Confining the equilibrium size of ¹Σ⁺ in two electrons on charges 1/2, 3/2, 1/2 and 1/2 (line)

Two electrons move in the continuum around fixed point charges: X(1), X(2), X(3) and X(4) lie on a line in that order, with spacing R. In atomic units Ĥ = h₁ + h₂ + 1/r₁₂ + C/R, with h = −∇²/2 − (1/2)/r_X(1) − (3/2)/r_X(2) − (1/2)/r_X(3) − (1/2)/r_X(4). Here C/R is the centres' exact repulsion, so C is (1/4)/1 + 2·(3/4)/1 + (1/4)/2 + (3/4)/2 + (1/4)/3 ≈ 2.333. The point group is C∞v, of whose rotations about the z axis only multiples of 45° are used to sort the states. E(R) is the lowest level in ¹Σ⁺ (totally symmetric). Where is its minimum, with the shape held fixed?

Bounds are rounded outwards (lower ones down, upper ones up), C is rounded down in the bound for small R, and each chord's constant term comes from its rounded slope. Gaps and the percentage come from the printed numbers, and the gaps are rounded up.

At each size, h is replaced by certified lower bounds on its levels, and 1/r₁₂ by the smaller (Q r₁₂ Q)⁻¹ on a set Q of orbital pairs. That is Bazley's lower bound on E, and it also gives a ρ below the next level. A normalized ψ of K correlated Gaussians gives the upper bound λ, with residual r = (Ĥ − λ)ψ. For a shift c that makes Ĥ + c positive, (Ĥ − E)(Ĥ − ρ)/(Ĥ + c) ≥ 0. This weighted form of Temple's inequality puts E within the gap μ(ρ + c)/(ρ − λ) of λ, for a certified μ ≥ ⟨r|(Ĥ + c)⁻¹|r⟩, rounded up far enough to cover the rounding of λ. An uncertified scan with a small basis locates the well and guides the choice of sizes. At R = 2.09, where ρ = −1.157 and c = 6.084:

K | λ | weighted gap
8 | −1.529 | 0.0205·4.927/0.372 ≤ 0.272
16 | −1.5380 | 0.00521·4.927/0.3810 ≤ 0.0674
32 | −1.5401 | 0.00114·4.927/0.3831 ≤ 0.0147
64 | −1.54056 | 0.000145·4.927/0.38356 ≤ 0.00187
128 | −1.540618 | 1.40×10⁻⁵·4.927/0.383618 ≤ 0.000180
256 | −1.5406230 | 1.36×10⁻⁶·4.927/0.3836230 ≤ 0.0000175

The well's lowest upper bound is U = −1.5406230, at R = 2.09. Other sizes, each with its own c, can do with fewer Gaussians where they lie well above that:

R | Bazley | ρ | K | λ | weighted gap | best lower bound L | seconds
0.7 | −0.9785 | 0.091 | 8 | −0.920 | 0.0340·5.958/1.011 ≤ 0.201 | −0.9785 | 10
1.3 | −1.5201 | −0.877 | 64 | −1.47657 | 0.000184·5.129/0.59957 ≤ 0.00158 | −1.47815 | 13
1.65 | −1.5718 | −1.054 | 128 | −1.528398 | 1.79×10⁻⁵·4.932/0.474398 ≤ 0.000187 | −1.528585 | 21
1.85 | −1.5801 | −1.112 | 128 | −1.537792 | 1.51×10⁻⁵·5.027/0.425792 ≤ 0.000179 | −1.537971 | 21
1.96 | −1.5762 | −1.133 | 256 | −1.5399060 | 1.58×10⁻⁶·4.877/0.4069060 ≤ 0.0000190 | −1.5399250 | 55
2.015 | −1.5768 | −1.145 | 256 | −1.5404058 | 1.37×10⁻⁶·4.898/0.3954058 ≤ 0.0000170 | −1.5404228 | 56
2.045 | −1.5768 | −1.150 | 256 | −1.5405514 | 1.35×10⁻⁶·4.91/0.3905514 ≤ 0.0000170 | −1.5405684 | 56
2.06 | −1.5768 | −1.152 | 256 | −1.5405939 | 1.30×10⁻⁶·4.916/0.3885939 ≤ 0.0000165 | −1.5406104 | 48
2.09 | −1.5771 | −1.157 | 256 | −1.5406230 | 1.36×10⁻⁶·4.927/0.3836230 ≤ 0.0000175 | −1.5406405 | 56
2.115 | −1.5756 | −1.161 | 256 | −1.5405943 | 1.23×10⁻⁶·4.936/0.3795943 ≤ 0.0000160 | −1.5406103 | 60
2.13 | −1.5754 | −1.163 | 256 | −1.5405556 | 1.40×10⁻⁶·4.942/0.3775556 ≤ 0.0000184 | −1.5405740 | 54
2.16 | −1.5754 | −1.168 | 256 | −1.5404334 | 1.38×10⁻⁶·4.952/0.3724334 ≤ 0.0000184 | −1.5404518 | 58
2.22 | −1.5755 | −1.177 | 256 | −1.5400292 | 1.19×10⁻⁶·4.972/0.3630292 ≤ 0.0000163 | −1.5400455 | 47
2.33 | −1.5776 | −1.192 | 128 | −1.538838 | 1.14×10⁻⁵·5.007/0.346838 ≤ 0.000165 | −1.539003 | 23
2.52 | −1.5716 | −1.211 | 128 | −1.535890 | 1.13×10⁻⁵·5.064/0.324890 ≤ 0.000177 | −1.536067 | 23
2.85 | −1.5690 | −1.237 | 128 | −1.529599 | 8.83×10⁻⁶·4.945/0.292599 ≤ 0.000150 | −1.529749 | 21
3.4 | −1.5637 | −1.259 | 64 | −1.51922 | 6.85×10⁻⁵·5.055/0.26022 ≤ 0.00134 | −1.52056 | 12
4.3 | −1.5508 | −1.276 | 64 | −1.506506 | 3.35×10⁻⁵·5.182/0.230506 ≤ 0.000754 | −1.507260 | 14
5.7 | −1.5394 | −1.279 | 32 | −1.49510 | 0.000173·5.312/0.21610 ≤ 0.00426 | −1.49936 | 9.0
7.8 | −1.5237 | −1.327 | 32 | −1.48672 | 6.15×10⁻⁵·5.374/0.15972 ≤ 0.00207 | −1.48879 | 19
10.8 | −1.5178 | −1.270 | 32 | −1.480711 | 3.54×10⁻⁵·5.514/0.210711 ≤ 0.000927 | −1.481638 | 11

Scaling lengths by R turns R²Ĥ into a kinetic energy plus R times a fixed potential, so R²E is concave and lies above its chords. Between sizes a and b, R²(E − U) is therefore at least its own chord less |U|(R − a)(b − R). Give each size with L > U the reach w = R√((L − U)/|U|), rounded down. By Cauchy–Schwarz, E stays above U between two sizes whose reaches add up to more than the step between them:

R | L − U | w | w + next w, against the step
0.7 | 0.5621230 | 0.422 | 0.683 > 0.6
1.3 | 0.0624730 | 0.261 | 0.406 > 0.35
1.65 | 0.0120380 | 0.145 | 0.2217 > 0.2
1.85 | 0.0026520 | 0.0767 | 0.1184 > 0.11
1.96 | 0.0006980 | 0.0417 | 0.0646 > 0.055
2.015 | 0.0002002 | 0.0229 | 0.035 > 0.03
2.045 | 0.0000546 | 0.0121 | 0.01799 > 0.015
2.06 | 0.0000126 | 0.00589 | —
2.09 | −0.0000175 | no reach | —
2.115 | 0.0000127 | 0.00607 | 0.01807 > 0.015
2.13 | 0.0000490 | 0.012 | 0.0347 > 0.03
2.16 | 0.0001712 | 0.0227 | 0.0656 > 0.06
2.22 | 0.0005775 | 0.0429 | 0.1184 > 0.11
2.33 | 0.0016200 | 0.0755 | 0.2125 > 0.19
2.52 | 0.0045560 | 0.137 | 0.376 > 0.33
2.85 | 0.0108740 | 0.239 | 0.626 > 0.55
3.4 | 0.0200630 | 0.387 | 1.019 > 0.9
4.3 | 0.0333630 | 0.632 | 1.564 > 1.4
5.7 | 0.0412630 | 0.932 | 2.362 > 2.1
7.8 | 0.0518330 | 1.43 | 3.54 > 3
10.8 | 0.0589850 | 2.11 | —

For small R, uniting the centres and dropping the electrons' repulsion (1s², charge 3) gives E ≥ −9 + 2.3333/R, which is at least −1.23 up to R = 0.3. Its reach there is 0.134, and 0.556 > 0.4 joins it to R = 0.7. Over R ≤ 10.8, then, E is lowest between R = 2.06 and 2.115 (±1.3%), which proves a local minimum. The chords there, rounded down to R²E ≥ 6.6419724 − 6.3979159R and 6.7988767 − 6.4729897R, keep E above −1.540707 and −1.540681, so that minimum is in [−1.540707, −1.5406230]. Reaching R = 10.8 from there costs at least 0.0589850. Bazley's bounds alone first exceed U at R = 1.3 and 5.7, going outwards.